First stop band of a dielectric stack of five layers

An infinite stack of period 1 has thicknesses d = 0.25, 0.05, 0.05, 0.25 and 0.4 and permittivities ε = 9, 4, 1, 2.25 and 12. Let ν be the period over the vacuum wavelength, and λ = (2πν)². At normal incidence −(p u′)′ = λ w u, with p = 1 and w = ε. Bound the edges ν₁ and ν₂ of the first gap.

Bounds are rounded outwards (lower ones down, upper ones up). Percentages come from the printed numbers, and those after “at least” are rounded down.

The edges are the two lowest antiperiodic eigenvalues λⱼ = 1/xⱼ, and by Hadamard's theorem the period's transfer matrix has (2 + tr T)/4 = Π(1 − λxⱼ). A layer with r = d/p, m = wd and φ² = λrm multiplies (u, pu′) by [[cos φ, r sin φ/φ], [−λm sin φ/φ, cos φ]]. The running product T is a power series with exact rational coefficients, shown here cut short and rounded:

through layer | r | m | T₁₁ | T₁₂ | T₂₁ | T₂₂
1 | 0.25 | 2.25 | 1 − 0.28125λ + 0.013184λ² | 0.25 − 0.0234375λ | −2.25λ + 0.21094λ² | 1 − 0.28125λ + 0.013184λ²
2 | 0.05 | 0.2 | 1 − 0.39875λ + 0.025328λ² | 0.3 − 0.038833λ | −2.45λ + 0.27877λ² | 1 − 0.33625λ + 0.019365λ²
3 | 0.05 | 0.05 | 1 − 0.5225λ + 0.039817λ² | 0.35 − 0.056042λ | −2.5λ + 0.30179λ² | 1 − 0.3525λ + 0.021733λ²
4 | 0.25 | 0.5625 | 1 − 1.2178λ + 0.16748λ² | 0.6 − 0.17464λ | −3.0625λ + 0.78466λ² | 1 − 0.61969λ + 0.083480λ²
5 | 0.4 | 4.8 | 1 − 3.4028λ + 2.1960λ² | 1 − 1.1265λ | −7.8625λ + 11.106λ² | 1 − 4.4597λ + 2.5918λ²

The full, unrounded product has
(2 + tr T)/4 ≈ 1 − 1.965625 λ + 1.196968 λ² − 0.2863139 λ³ + 0.03641637 λ⁴ − 0.002873415 λ⁵ + …

The xⱼ are the Green's operator's eigenvalues, all positive, and Newton's identities give its traces sₙ = Σ xⱼⁿ:
s₁ = Σr Σm/4 = 1×7.8625/4 = 1.965625
s₂ ≈ 1.965625 s₁ − 1.196968 × 2 ≈ 1.469746
s₃ ≈ 1.965625 s₂ − 1.196968 s₁ + 0.2863139 × 3 ≈ 1.395121
s₄ ≈ 1.965625 s₃ − 1.196968 s₂ + 0.2863139 s₁ − 0.03641637 × 4 ≈ 1.400166
s₅ ≈ 1.965625 s₄ − 1.196968 s₃ + 0.2863139 s₂ − 0.03641637 s₁ + 0.002873415 × 5 ≈ 1.445881

Since x₁ ≤ s₁, ν₁ ≥ 0.113 (Lyapunov, Krein). The ratio sₙ/sₙ₋₁ bounds x₁ from below, being a weighted mean of the xⱼ. Likewise the roots of (s₃ − xs₂)(s₅ − xs₄) = (s₄ − xs₃)² are Ritz values, and bound x₁ and x₂ from below. From these s₂ to s₅, x² − 1.53935x + 0.508529 ≈ 0, so x₁ ≥ 1.0592 and x₂ ≥ 0.480. Each leaves less of s₅ for the other: x₁⁵ + x₂⁵ ≤ s₅, with x₂ ≤ x₁, gives x₁ ≤ 1.0728 and x₂ ≤ 0.647. The exact traces confirm all four. Without rounding, in terms of ν = 1/(2π√x), and ending at other traces, against a true gap of about 0.058855 (uncertified, from the roots of 2 + tr T):

last trace | ν₁ | ν₂ | share of the gap proved
1 | ≥ 0.113 | ≥ 0.160 | none
2 | [0.144, 0.185] | ≥ 0.171 | none
3 | [0.150, 0.164] | ≥ 0.176 | 20.4%
4 | [0.1526, 0.1579] | [0.182, 0.367] | 40.9%
5 | [0.15366, 0.15464] | [0.198, 0.230] | 73.7%
6 | [0.153953, 0.154045] | [0.2093, 0.2152] | 93.9%
7 | [0.1539830, 0.1539905] | [0.21224, 0.21319] | 99.0%
8 | [0.1539855, 0.1539862] | [0.21274, 0.21290] | 99.8%
9 | [0.1539857, 0.1539858] | [0.212825, 0.212850] | 99.97%

Nine traces take 37 ms and forbid 0.1539858 < ν < 0.212825, a band 32% as wide as its central frequency. By their upper bounds, the two edges supply at least 54% and 28% of s₁, and 87% and 12% of s₃. The travel time is Σ√(rm) ≈ 0.750 + 0.100 + 0.0500 + 0.375 + 1.39, so Bragg's condition gives ν ≈ 0.188, inside the gap.